Gap of an Ising-like XXZ ferromagnet on the square lattice with diagonals

Spins ½ sit on the square lattice with diagonals (each site has 4 axial bonds and 4 diagonal bonds). H sums a term h over the bonds: P + (2/3)Q on axial bonds and 2P + (4/3)Q on diagonal bonds, where P projects on |↑↑⟩ − |↓↓⟩ and Q on the singlet. Bound the least nonzero level Δ in the limit of large tori.

All bounds are rounded outwards (lower ones down, upper ones up). The percentage width comes from the printed bounds.

In Pauli matrices, h = 5/12 − (5/12)XX′ + (1/12)YY′ + (1/12)ZZ′ on axial bonds and h = 5/6 − (5/6)XX′ + (1/6)YY′ + (1/6)ZZ′ on diagonal bonds. The two uniform products of |↑⟩ ± |↓⟩ have zero energy, and overlap by 0 per site.

Upper bounds. Call one ground state's spin 0 and the orthogonal spin 1. Then h on axial bonds gives 01 the energy 5/6, with amplitude 1/6 for 01 ↔ 10; h on diagonal bonds gives 01 the energy 5/3, with amplitude 1/3 for 01 ↔ 10. Waves of a few flips become orthogonal to both ground states on large tori. One flip spread evenly over all sites costs 4 × 1 + 4 × 2 = 12. The best one-flip Bloch wave found gives Δ ≤ 8.66667.

Lower bounds come from H² ≥ γH. In H², products of disjoint bonds are ≥ 0, and adjacent ones obey {h,h′} ≥ −c(h + h′), with c set by the worse parity sector of three spins:
axial then axial, on ↑↑↑, ↓↓↑, ↓↑↓, ↑↓↓: h + h′ = [[6,−3,0,−3], [−3,5,−2,0], [0,−2,4,−2], [−3,0,−2,5]]/6, {h,h′} = [[18,−15,12,−15], [−15,12,−10,13], [12,−10,8,−10], [−15,13,−10,12]]/36, c = 1/30
axial then diagonal, on ↑↑↑, ↓↓↑, ↓↑↓, ↑↓↓: h + h′ = [[9,−3,0,−6], [−3,7,−4,0], [0,−4,6,−2], [−6,0,−2,8]]/6, {h,h′} = [[18,−15,12,−15], [−15,12,−10,13], [12,−10,8,−10], [−15,13,−10,12]]/18, c = (−16 + 3√34)/30 ≤ 0.05
diagonal then diagonal, on ↑↑↑, ↓↓↑, ↓↑↓, ↑↓↓: h + h′ = [[6,−3,0,−3], [−3,5,−2,0], [0,−2,4,−2], [−3,0,−2,5]]/3, {h,h′} = [[18,−15,12,−15], [−15,12,−10,13], [12,−10,8,−10], [−15,13,−10,12]]/9, c = 1/15
Also (2/3)h ≤ h² ≤ h on axial bonds and (4/3)h ≤ h² ≤ 2h on diagonal bonds. So the weakest bonds, the axial ones, are left with γ = 2/3 − 6 × 1/30 − 8 × 0.05, and Δ ≥ 1/15.

Knabe's argument squares the star of bonds at each site, which counts each adjacent pair once and each h² twice. The star of 8 has gap ≥ 0.82. Then the weakest bonds, the diagonal ones, are left with γ = 0.82 + 0.82 − 2 ≈ −0.36, which proves nothing.
The triangles of bonds have gap (27 − √57)/12 ≥ 1.62. Square each instead, correct the count of h², and pay c for the adjacent pairs left over. Then the weakest bonds, the diagonal ones, are left with γ = 2 × 1.62 − 2 − 4 × 0.05 − 6 × 1/15, and Δ ≥ 16/25.

A semidefinite program instead splits H² − γH, sharing out its nearby products and each P and Q among clusters so that every cluster's operator is ≥ 0:
clusters added | shapes so far | unknown weights | Δ ≥ | seconds
three connected sites | 5 | 14 | 3.53 | 0.04
a site with its neighbours and all their mutual bonds | 6 | 53 | 8.66666 | 6

So 8.66666 ≤ Δ ≤ 8.66667, a width of under 0.001% of the upper bound.